Ground-state bootstrap of an anharmonic well in a magnetic field

A spinless particle of unit mass and charge moves in ℝ², with ħ = 1, in a uniform field B = 0.5 across the plane. H = ½(p − A)² + V, with A = ½B(−y, x) and
  V = −0.25(x² + y²) + (x² + y²)² − 0.5x²y² − (x³ − 3xy²).
Bound the ground energy E₀ on both sides.

Bounds, including those on V and trial energies, are rounded outwards (lower ones down, upper ones up). Widths and growth factors come from the printed numbers, and keep two significant digits.

Expanded,
  H = 0.5p_x² + 0.5p_y² − 0.25xp_y + 0.25yp_x + x⁴ + 1.5x²y² + y⁴ − x³ + 3xy² − 0.21875x² − 0.21875y².
Means are averaged over the symmetry y → −y with complex conjugation. The equations of motion are
  i[H, x] = p_x + 0.25y
  i[H, y] = p_y − 0.25x
  i[H, p_x] = 0.25p_y − 4x³ − 3xy² + 3x² − 3y² + 0.4375x
  i[H, p_y] = −0.25p_x − 3x²y − 4y³ − 6xy + 0.4375y
and stationarity gives
  O = y: ⟨p_y⟩ − 0.25⟨x⟩ = 0
  O = p_x: (4⟨p_y⟩ − 64⟨x³⟩ − 48⟨xy²⟩ + 48⟨x²⟩ − 48⟨y²⟩ + 7⟨x⟩)/16 = 0
  O = xy: ⟨xp_y⟩ + ⟨yp_x⟩ − 0.25⟨x²⟩ + 0.25⟨y²⟩ = 0
  O = xp_x: (16⟨p_x²⟩ + 4⟨xp_y⟩ + 4⟨yp_x⟩ − 64⟨x⁴⟩ − 48⟨x²y²⟩ + 48⟨x³⟩ − 48⟨xy²⟩ + 7⟨x²⟩)/16 = 0
  O = yp_y: (16⟨p_y²⟩ − 4⟨xp_y⟩ − 4⟨yp_x⟩ − 48⟨x²y²⟩ − 64⟨y⁴⟩ − 96⟨xy²⟩ + 7⟨y²⟩)/16 = 0
No operator lowers the ground energy, so ⟨O†[H, O]⟩ ≥ 0:
  O = x − iy: −⟨xp_y⟩ + ⟨yp_x⟩ + 0.25⟨x²⟩ + 0.25⟨y²⟩ + 1 ≥ 0
  O = p_x + ip_y: (−4⟨p_x²⟩ − 4⟨p_y²⟩ + 64⟨x³p_y⟩ − 48⟨x²yp_x⟩ + 48⟨xy²p_y⟩ − 64⟨y³p_x⟩ − 48⟨x²p_y⟩ − 96⟨xyp_x⟩ + 48⟨y²p_y⟩ − 7⟨xp_y⟩ + 7⟨yp_x⟩ + 120⟨x²⟩ + 120⟨y²⟩ − 7)/16 ≥ 0
  O = p_x − ip_y: (4⟨p_x²⟩ + 4⟨p_y²⟩ − 64⟨x³p_y⟩ + 48⟨x²yp_x⟩ − 48⟨xy²p_y⟩ + 64⟨y³p_x⟩ + 48⟨x²p_y⟩ + 96⟨xyp_x⟩ − 48⟨y²p_y⟩ + 7⟨xp_y⟩ − 7⟨yp_x⟩ + 120⟨x²⟩ + 120⟨y²⟩ − 7)/16 ≥ 0
  O = p_x − ix: (−32⟨p_x²⟩ + 8⟨xp_y⟩ − 8⟨yp_x⟩ − 128⟨x⁴⟩ − 96⟨x²y²⟩ + 96⟨x³⟩ − 96⟨xy²⟩ + 206⟨x²⟩ + 48⟨y²⟩ − 96⟨x⟩ + 9)/32 ≥ 0
  O = p_y − iy: (−32⟨p_y²⟩ + 8⟨xp_y⟩ − 8⟨yp_x⟩ − 96⟨x²y²⟩ − 128⟨y⁴⟩ − 192⟨xy²⟩ + 48⟨x²⟩ + 206⟨y²⟩ + 96⟨x⟩ + 9)/32 ≥ 0
Products of x and p are Weyl-ordered.

The lowest Landau level and V ≥ −0.348, which a sum of squares proves, give E₀ ≥ −0.098. With mixed moments, H equals 0.83 + v†Gv, where the positive pivots of G's Gaussian elimination show that it is a sum of squares:
  v = (p_y, ip_x, y², ixy, x², iy, x, 1), G = [0.5, −0.088, 0, −0.614, 0, −0.706, −0.125, 0; −0.088, 0.5, 0.429, 0, −0.354, 0.125, 0.716, −0.027; 0, 0.429, 1, −0.095, 0.35, 0.001, 0.627, −0.611; −0.614, 0, −0.095, 0.8, 0.078, 0.873, 0, 0.006; 0, −0.354, 0.35, 0.078, 1, −0.001, −0.5, −0.625; −0.706, 0.125, 0.001, 0.873, −0.001, 1.00325, 0.178, 0; −0.125, 0.716, 0.627, 0, −0.5, 0.178, 1.03125, −0.047; 0, −0.027, −0.611, 0.006, −0.625, 0, −0.047, 0.592], pivots ≈ 0.50, 0.48, 0.62, 0.022, 0.031, 0.0046, 0.0044, 0.026
So E₀ ≥ 0.83.

By themselves, squares O†O with O above weight 2 add nothing, since their leading terms can't cancel. They count in the rows that impose both ⟨O†O⟩ ≥ 0 and ⟨O†[H, O]⟩ ≥ 0. The weights are 1 for x and y and 2 for each momentum. The table has the least and greatest ⟨H⟩ that the constraints allow, for all O up to a weight, from exactly checked semidefinite duals. The width between them is relative to E₀ − min V ≈ 1.60.

constraints | free moments | lower | upper | width | seconds
squares only | 16 | 0.86 | none | — | 0.01
both, weight 2 | 13 | 0.86 | 1.94 | 0.68 | 0.03
both, weight 3 | 27 | 1.238 | 1.39 | 0.095 | 0.09
both, weight 4 | 43 | 1.25591 | 1.2601 | 0.0026 | 0.4
both, weight 5 | 70 | 1.25603555 | 1.2560443 | 5.5×10⁻⁶ | 2
both, weight 6 | 99 | 1.25603606 | 1.25603613 | 4.4×10⁻⁸ | 8

A trial state with 46 oscillator states a mode gives E₀ ≤ 1.25603608. With constraints left out at weight 4, each bound's distance from the opposite end of the best interval, [1.25603606, 1.25603608], grows by the factor in brackets:

restriction | lower | upper
momenta appear in no product | 1.220 (×290) | 1.93 (×170)
no product of two momenta | 1.2548 (×9.8) | 1.2623 (×1.5)
no O above weight 2 mixes variables | 1.2464 (×76) | 1.38 (×31)
⟨O†[H, O]⟩ ≥ 0 only to weight 3, stationarity kept | 1.245 (×88) | 1.38 (×31)
⟨O†O⟩ only to weight 3 | 1.2483 (×61) | 1.323 (×16)

With ⟨H⟩ at most the trial state's energy, the constraints bound other means, beside uncertified values.

mean of | certified at weight 4 | an optimum with squares only
L = xp_y − yp_x | [0.00973, 0.01013] | 0.052
x² + y² | [0.6072, 0.6086] | 0.91
x | [−0.0119, −0.0102] | −0.0059
x² − y² | [−0.0056, −0.0043] | 0.010
(x² + y²)² | [0.6860, 0.6882] | 0.83

The trial states (x + iy)ᵐ exp(−(x² + y²)/4v) have energies
  m = 0: 0.25/v − 0.4375v + 7.5v² ≤ 1.355 at v = 0.27
  m = 1: 0.5/v − 0.25 − 0.875v + 22.5v² ≤ 2.913 at v = 0.23
At B = 0, weight 4 and a trial state put the ground energy in [1.23807, 1.23822], so the diamagnetic shift is in [0.017816, 0.017967]. In other fields, at weight 4:

B | E₀ | ⟨xp_y − yp_x⟩
0.25 | [1.2425, 1.2471] | [0.0041, 0.0056]
0.75 | [1.2780, 1.2817] | [0.0138, 0.0156]
1 | [1.3086, 1.3120] | [0.0186, 0.0206]